7 repelling beads joined by 9 springs

Classical beads a to g move in a plane. Each of the springs ab, ad, bc, bd, cd, de, df, ef, eg has the energy r²/2, and each of the 21 pairs of beads adds −ln r, r being their distance. Springs can cross. Enclose the lowest energy E₀.

Bounds are rounded outwards (lower ones down, upper ones up), the best c down, and energies in other dimensions up. Unless stated otherwise, gaps come from the printed bounds.

For any w > 0, −ln r ≥ m(w) − wr²/2 with m = (1 + ln w)/2, and equality at w = 1/r². Giving each pair a weight w leaves Σ m(w) plus a quadratic form in the positions, with the matrix Ω = L − L(w), where L is the springs' graph Laplacian and L(w) that of the weights. So Ω ⪰ 0 proves E₀ ≥ Σ m(w).

Equal weights. The degrees are 2, 3, 2, 5, 3, 2, 1, and det(λ − L) = λ(λ − 2)(λ − 4)(λ⁴ − 12λ³ + 45λ² − 58λ + 21). Its lowest nonzero root, 0.59615, must cover the eigenvalue 7w of L(w), so w = 0.08516 (rounded down) and E₀ ≥ −15.37.

Paths. There are 9, 9, 3 pairs at graph distances D = 1, 2, 3. Try w = c/D². By Cauchy–Schwarz a pair's r² is at most D times the sum of r² along a shortest path, so it loads each spring there by c/D, shared equally among such paths. The loads, divided by c, are
de: 1 + 4/2 + 3/3 = 4
eg: 1 + 2/2 + 3/3 = 3
ad cd: 1 + (5/2)/2 + 1/3 = 2.5833
df: 1 + 3/2 = 2.5
bd: 1 + 2/2 + 1/3 = 2.3333
ef: 1 + 1/2 = 1.5
ab bc: 1 + (1/2)/2 = 1.25
Loads up to 1 keep Ω ⪰ 0, so c ≈ 0.2500. The unrounded c gives m ≈ −0.19315, −0.88629, −1.29176 and E₀ ≥ −13.60. Testing Ω directly allows c = 0.3444, for −10.23.

Free weights. E is convex in the Gram matrix of the beads, so its minimum in 6 dimensions is easy to find, and its unrounded distances give the best w, here rounded down.
pairs | D | r | w | m | r in 2D
ab bc | 1 | 1.045 | 0.916 | 0.4561 | 1.04
ad cd | 1 | 1.623 | 0.379 | 0.0149 | 1.62–1.63
bd | 1 | 1.451 | 0.474 | 0.1267 | 1.45
de | 1 | 2.277 | 0.192 | −0.3251 | 2.29
df | 1 | 1.456 | 0.472 | 0.1246 | 1.44
ef | 1 | 1.063 | 0.884 | 0.4384 | 1.05
eg | 1 | 1.735 | 0.332 | −0.0513 | 1.73
ac | 2 | 2.053 | 0.237 | −0.2198 | 2.05
ae ce | 2 | 3.674 | 0.074 | −0.8018 | 3.61–3.77
af cf | 2 | 2.881 | 0.12 | −0.5601 | 2.77–2.98
be | 2 | 3.721 | 0.0722 | −0.8142 | 3.74
bf | 2 | 2.884 | 0.12 | −0.5601 | 2.88
dg | 2 | 4.008 | 0.0622 | −0.8887 | 4.02
fg | 2 | 2.735 | 0.133 | −0.5087 | 2.73
ag cg | 3 | 5.352 | 0.0349 | −1.1776 | 5.25–5.49
bg | 3 | 5.445 | 0.0337 | −1.1951 | 5.47
Ω has the diagonal 0.239, 0.468, 0.239, 3.042, 1.372, 0.151, 0.369, and exact elimination finds only the positive pivots 0.239, 0.439, 0.004, 0.156, 0.04, 0.001. So E₀ ≥ −8.011. Weights of 14 digits (<0.01 s) give −7.9948, and with the best of 150 descents in 2D,
−7.9948 ≤ E₀ ≤ −7.9894.

Relative to the spring energy, which the virial theorem fixes at 10.5, the gap is 70% with equal weights, 53% with paths, 21% with the best c and 0.051% with free weights. The relaxed optimum spans 3 dimensions (numerically), with Σx² = 26.3, 2.11, 0.356 along its principal axes. The trial has Σx² = 26.6, 2.37. Of the gap, from unrounded values, 0.8% is the quadratic form Ω, and the tangents lose 99.2%, led by the rows of af (51.9%), ag (19.3%) and ae (19.2%). The best energies found in 1D (−6.9352) and in 3D (−7.9947) obey the same bound.